An SU(N) antiferromagnet on a graph of nine sites and eleven bonds

Each site has one of N colours A, B, …, and Pᵢⱼ swaps two sites. Enclose the lowest eigenvalue E₀ of
  (a) H = 3P₁₂ + 2P₂₃ + 2P₂₄ + P₃₅ + 3P₄₅ + 2P₄₆ + P₅₇ + 2P₆₇ + 3P₆₈ + P₇₉ + 2P₈₉, with N = 3
  (b) H = 2P₁₂ + 3P₂₃ + 2P₂₄ + 3P₃₅ + P₄₅ + 3P₄₆ + P₅₇ + 2P₆₇ + P₆₈ + 3P₇₉ + P₈₉, with N = 3
  (c) H = 2P₁₂ + P₂₃ + P₂₄ + P₃₅ + P₄₅ + P₄₆ + P₅₇ + 2P₆₇ + 2P₆₈ + P₇₉ + P₈₉, with N = 3
  (d) H = P₁₂ + P₂₃ + P₂₄ + 2P₃₅ + 2P₄₅ + P₄₆ + P₅₇ + P₆₇ + P₆₈ + P₇₉ + 2P₈₉, with N = 3

Bounds are rounded outwards (lower ones down, upper ones up). Percentages come from the rounded numbers as printed.

(a) Each swap is ±1, so E₀ ≥ −22. A group of sites is classified by Young diagrams of at most N rows, written by their row lengths. The sum of the swaps of a new site with the group equals the content of the new box, its column minus its row (Jucys and Murphy). Too few colours forbid the lowest contents. The swaps of two new sites with a group add up to their two contents minus their own swap, which must be 1 if their boxes share a row and −1 if they share a column. Split H into the left sides of
  P₂₃ + P₂₄ + P₃₅ + P₄₅ ≥ −2: adding 2 and 5 to {3, 4} gives at least 1 − 2 − 1 from (1, 1), −1 + 0 − 1 from (2)
  P₄₅ + P₄₆ + P₅₇ + P₆₇ ≥ −2: adding 4 and 7 to {5, 6} gives at least 1 − 2 − 1 from (1, 1), −1 + 0 − 1 from (2)
  P₂₄ + P₄₅ + P₄₆ ≥ −2: site 4's box has content at least 1 − N = −2
  P₆₇ + P₆₈ + P₇₉ + P₈₉ ≥ −2: adding 6 and 9 to {7, 8} gives at least 1 − 2 − 1 from (1, 1), −1 + 0 − 1 from (2)
  3P₁₂ + P₂₃ + 2P₆₈ + P₈₉ ≥ −7
The shared terms add up: 1 + 1 = 2 for P₂₃, P₈₉, P₂₄, P₄₆, P₆₇; 2 + 1 = 3 for P₆₈; 1 + 1 + 1 = 3 for P₄₅. So E₀ ≥ −15.

For an upper bound, take the antisymmetric states of colours ABC on sites 1, 2 and 3; ABC on sites 4, 5 and 7; ABC on sites 6, 8 and 9. A swap is −1 within a group, and between groups its mean is the chance that the two colours agree. So ⟨H⟩ = 3·(−1) + 2·(−1) + 2·(1/3) + 1/3 + 3·(−1) + 2·(1/3) − 1 + 2·(1/3) + 3·(−1) + 1/3 + 2·(−1) = −34/3 ≤ −11.3333.

Hence −15 ≤ E₀ ≤ −11.3333, a gap of 20% of the trial energy's depth below the spectrum's mean (at 22/3).

(b) Each swap is ±1, so E₀ ≥ −22. Split H into the left sides of
  P₂₃ + P₂₄ + P₃₅ + P₄₅ ≥ −2: adding 2 and 5 to {3, 4} gives at least 1 − 2 − 1 from (1, 1), −1 + 0 − 1 from (2)
  P₁₂ + P₂₃ + P₂₄ ≥ −2: site 2's box has content at least −2
  P₆₇ + P₆₈ + P₇₉ + P₈₉ ≥ −2: adding 6 and 9 to {7, 8} gives at least 1 − 2 − 1 from (1, 1), −1 + 0 − 1 from (2)
  P₅₇ + P₆₇ + P₇₉ ≥ −2: site 7's box has content at least −2
  P₁₂ + P₂₃ + 2P₃₅ + 3P₄₆ + P₇₉ ≥ −8
Here 1 + 1 = 2 for P₁₂, P₂₄, P₆₇; 1 + 1 + 1 = 3 for P₂₃, P₇₉; 2 + 1 = 3 for P₃₅. So E₀ ≥ −16.

For an upper bound, take the antisymmetric states of colours ABC on sites 1, 2 and 3; ABC on sites 4, 5 and 6; ABC on sites 7, 8 and 9. So ⟨H⟩ = 2·(−1) + 3·(−1) + 2·(1/3) + 3·(1/3) − 1 + 3·(−1) + 1/3 + 2·(1/3) + 1/3 + 3·(−1) − 1 = −10.

Hence −16 ≤ E₀ ≤ −10, a gap of 35% of the trial energy's depth below the spectrum's mean (at 22/3).

(c) Each swap is ±1, so E₀ ≥ −14. Split H into the left sides of
  P₁₂ + P₂₃ + P₂₄ ≥ −2: site 2's box has content at least −2
  P₃₅ + P₄₅ + P₅₇ ≥ −2: site 5's box has content at least −2
  P₆₇ + P₆₈ + P₇₉ + P₈₉ ≥ −2: adding 6 and 9 to {7, 8} gives at least 1 − 2 − 1 from (1, 1), −1 + 0 − 1 from (2)
  P₄₆ + P₆₇ + P₆₈ ≥ −2: site 6's box has content at least −2
  P₁₂ ≥ −1
Here 1 + 1 = 2 for P₁₂, P₆₇, P₆₈. So E₀ ≥ −9.

For an upper bound, take the antisymmetric states of colours ABC on sites 1, 2 and 4; AC on sites 3 and 5; ABC on sites 6, 7 and 8; C on site 9. So ⟨H⟩ = 2·(−1) + 1/3 − 1 − 1 + 1/3 + 1/3 + 1/3 + 2·(−1) + 2·(−1) + 1/3 + 1/3 = −6.

Hence −9 ≤ E₀ ≤ −6, a gap of 28% of the trial energy's depth below the spectrum's mean (at 14/3).

(d) Each swap is ±1, so E₀ ≥ −14. Split H into the left sides of
  P₂₃ + P₂₄ + P₃₅ + P₄₅ ≥ −2: adding 2 and 5 to {3, 4} gives at least 1 − 2 − 1 from (1, 1), −1 + 0 − 1 from (2)
  P₃₅ + P₄₅ + P₅₇ ≥ −2: site 5's box has content at least −2
  P₆₇ + P₆₈ + P₇₉ + P₈₉ ≥ −2: adding 6 and 9 to {7, 8} gives at least 1 − 2 − 1 from (1, 1), −1 + 0 − 1 from (2)
  P₁₂ + P₄₆ + P₈₉ ≥ −3
Here 1 + 1 = 2 for P₈₉, P₃₅, P₄₅. So E₀ ≥ −9.

For an upper bound, take the antisymmetric states of colours AC on sites 1 and 2; ABC on sites 3, 4 and 5; AB on sites 6 and 7; AC on sites 8 and 9. So ⟨H⟩ = −1 + 1/3 + 1/3 + 2·(−1) + 2·(−1) + 1/3 + 1/3 − 1 + 1/4 + 1/4 + 2·(−1) = −37/6 ≤ −6.1666.

Hence −9 ≤ E₀ ≤ −6.1666, a gap of 26% of the trial energy's depth below the spectrum's mean (at 14/3).